The octupole polarizability of a well with a hard wall, in three dimensions

One particle moves in the 3D continuum with H = −½∇² + V and V = 12r²/(1 − r²)² − 9/(1 − r²) for r < 1, with a hard wall at r = 1. The positive function ψ = (1 − r²)³ solves Hψ = Eψ with E = 0, and so is the ground state. For W = r³ P₃(cos θ), bound α = 2⟨Wψ|(H − E)⁻¹|Wψ⟩/⟨ψ|ψ⟩ from both sides, using only averages in ψ. Bounds are rounded outwards. Widths are taken from the printed bounds; other table entries, intermediate steps and diagnostics use unrounded values.

As an exception, percentages come from the printed numbers.

The density ψ² has ⟨r⁴⟩ = 15/323, ⟨r⁶⟩ = 5/323 and ⟨r⁸⟩ = 45/7429. With u = rψ′/ψ, ⟨u²r⁴⟩ = 567/646, ⟨u²r⁶⟩ = 297/646 and ⟨u²r⁸⟩ = 3861/14858, and by parts ⟨2urᵏ⟩ = −(k + 3)⟨rᵏ⟩. The angular factor Y = P₃(cos θ) has mean square 1/7, and −r²∇²Y = 12Y.

For a trial response Fψ, the energy above E is ½⟨|∇F|²⟩, so Hylleraas's principle reads α ≥ ⟨4FW − |∇F|²⟩. With F = f(r)Y this is (1/7)⟨4fr³ − f′² − 12f²/r²⟩. The best multiple of r³ gives Kirkwood's α ≥ (1/7)×(10/323)²/(315/323) = 20/142443 ≈ 0.0001404. Adding r⁵ gives the matrix [315/323, 135/323; 135/323, 1665/7429] and source v = (10/323, 90/7429), so f = 5r³/117 − r⁵/39 and α ≥ (1/7)×(880/869193) = 880/6084351 ≈ 0.00014463.

From above, take any flow J that carries the induced charge, −∇·(ψ²J) = 2ψ²W. Then ⟨4FW − |∇F|²⟩ = ⟨|J|² − |J − ∇F|²⟩, so α ≤ ⟨|J|²⟩ (Thomson's principle), with no need for a gap. For J = aY r̂ + br∇Y, any a(r) fixes 12b = 2r⁴ + ra′ + (2 + 2u)a, and α ≤ (1/7)⟨a² + 12b²⟩. A purely angular flow gives α ≤ (1/21)⟨r⁸⟩ = 15/52003 ≈ 0.0002885. For a = cr², the bound is (1/84)[180/7429 − 2×(50/323)c + Bc²], with B = 4×(567/646) − 28×(15/323) = 42/19. At c = 25/357 it is α ≤ 17755/111390426 ≈ 0.0001594. Two terms have B = [42/19, 324/323; 324/323, 3942/7429] and the source 5v, so a = 5r²/39 − 5r⁴/39 and α ≤ 880/6084351 ≈ 0.00014464.

With n terms on each side (powers 3, 5, 7, 9, … in f, and one lower in a):
n | ms | α ≥ | α ≤ | width/α
1 | 0.6 | 0.000140 | 0.000160 | 14%
2 | 1 | 880/6084351 | 880/6084351 | 0

The bounds meet, so J = ∇F and α is exact. Kirkwood's value, 20/142443, is 2.9% too low. Read backwards with the last row, Unsöld's α ≤ 2⟨W²⟩/Δ limits the gap Δ from E to this channel's spectrum to at most 30.58.